Frustrating spins 1/2 on a triangulated polyhedron with 10 vertices

All 10 sites have spin s = 1/2. H = Σ J Sᵢ·Sⱼ over 24 bonds:
J = 2 on 4–6, 4–9, 5–7, 6–7, 6–10, 7–8, 7–9, 9–10
J = 1 on 1–2, 1–4, 1–10, 2–3, 3–4, 3–10, 4–5, 8–10
J = x on 1–6, 2–4, 2–10, 3–9, 5–6, 5–9, 6–8, 8–9
As x rises from 0, bound the first point x* at which the ground state's total spin changes.

Bounds are rounded outwards (lower ones down, upper ones up), and the intercepts and slopes of the states' lines are rounded up.

Write H = A + xB. For x ≤ 0, Lieb–Mattis applies to the sublattices {1,3,5,6,8,9} and {2,4,7,10}, of spins 6×1/2 = 3 and 4×1/2 = 2, so S = 1. Let E be the lowest energy with S = 1, and F that of the other 5 sectors. Certified diagonalization (<0.1 s) gives, at x = 0:
S | multiplets | energy ≥ | slope ⟨B⟩ ≤
0 | 42 | −7.821 | 0.848
1 | 90 | −8.752 | 1.683
2 | 75 | −7.468 | 1.309
3 | 35 | −4.507 | 1.429
4 | 9 | −0.124 | 1.622
The one sector left out has energy ≥ 5.999.

Split B into solvable pieces, with S(…) summing spins:
  S₆·S(1,5,8) ≥ −(1/2)×(3/2 + 1) = −1.25; likewise S₉·S(3,5,8)
  S₂·S(4,10) ≥ −(1/2)×(1 + 1) = −1
So B ≥ −2×1.25 − 1 = −3.5. By Weyl, F ≥ −7.821 − 3.5x while E's state at x = 0 gives E ≤ −8.751 + 1.683x, so x* ≥ 0.93/5.183 ≥ 0.179.

E and F are concave, so they lie above their chords and below their states' lines ⟨A⟩ + x⟨B⟩. The spin holds while one of E's lines is under F's chords, and has changed once one of F's lines is under E's chords.
x = 2: E ≥ −9.068 with line −4.069 − 2.498x, and F ≥ −8.823 (S = 0) with line −4.166 − 2.327x.
  −8.751 + 1.683x minus F's chord is −0.93 at 0 and 3.438 at 2, so x* ≥ 2×0.93/4.368 ≥ 0.42.
x = 1: E ≥ −7.506 with line −7.786 + 0.282x, and F ≥ −7.435 (S = 0) with line −7.191 − 0.243x.
  [0, 1] is safe: at worst, where two of E's lines meet at 0.965/1.401, −7.591 < −7.556.
  −7.786 + 0.282x minus F's chord is −0.069 at 1 and 1.601 at 2, so x* ≥ 1 + 1×0.069/1.67 ≥ 1.04.
x = 1.5: E ≥ −7.946 with line −5.155 − 1.86x, and F ≥ −7.769 (S = 0) with line −6.011 − 1.171x.
  −7.786 + 0.282x minus F's chord is −0.069 at 1 and 0.406 at 1.5, so x* ≥ 1 + 0.5×0.069/0.475 ≥ 1.07.
x = 1.2: E ≥ −7.542 with line −6.721 − 0.682x, and F ≥ −7.515 (S = 0) with line −6.842 − 0.56x.
  −7.786 + 0.282x minus F's chord is −0.069 at 1 and 0.0674 at 1.2, so x* ≥ 1 + 0.2×0.069/0.1364 ≥ 1.10.
x = 1.1: E ≥ −7.4989 with line −7.3149 − 0.1671x, and F ≥ −7.4665 (S = 0) with line −7.0295 − 0.3971x.
  [1.1, 1.2] is safe: at worst, where two of E's lines meet at 0.5939/0.5149, −7.507 < −7.493.
  [1.2, 1.5] is safe: at worst, where two of E's lines meet at 1.566/1.178, −7.627 < −7.625.
  [1.5, 2] is safe: at worst, where two of E's lines meet at 1.086/0.638, −8.321 < −8.196.

So S = 1 for every x up to 2, and x* is larger, if it exists. Classical spins start to cant near 0.571. Further diagonalization finds a ground state with S = 1 at x = 3, 5 and 10.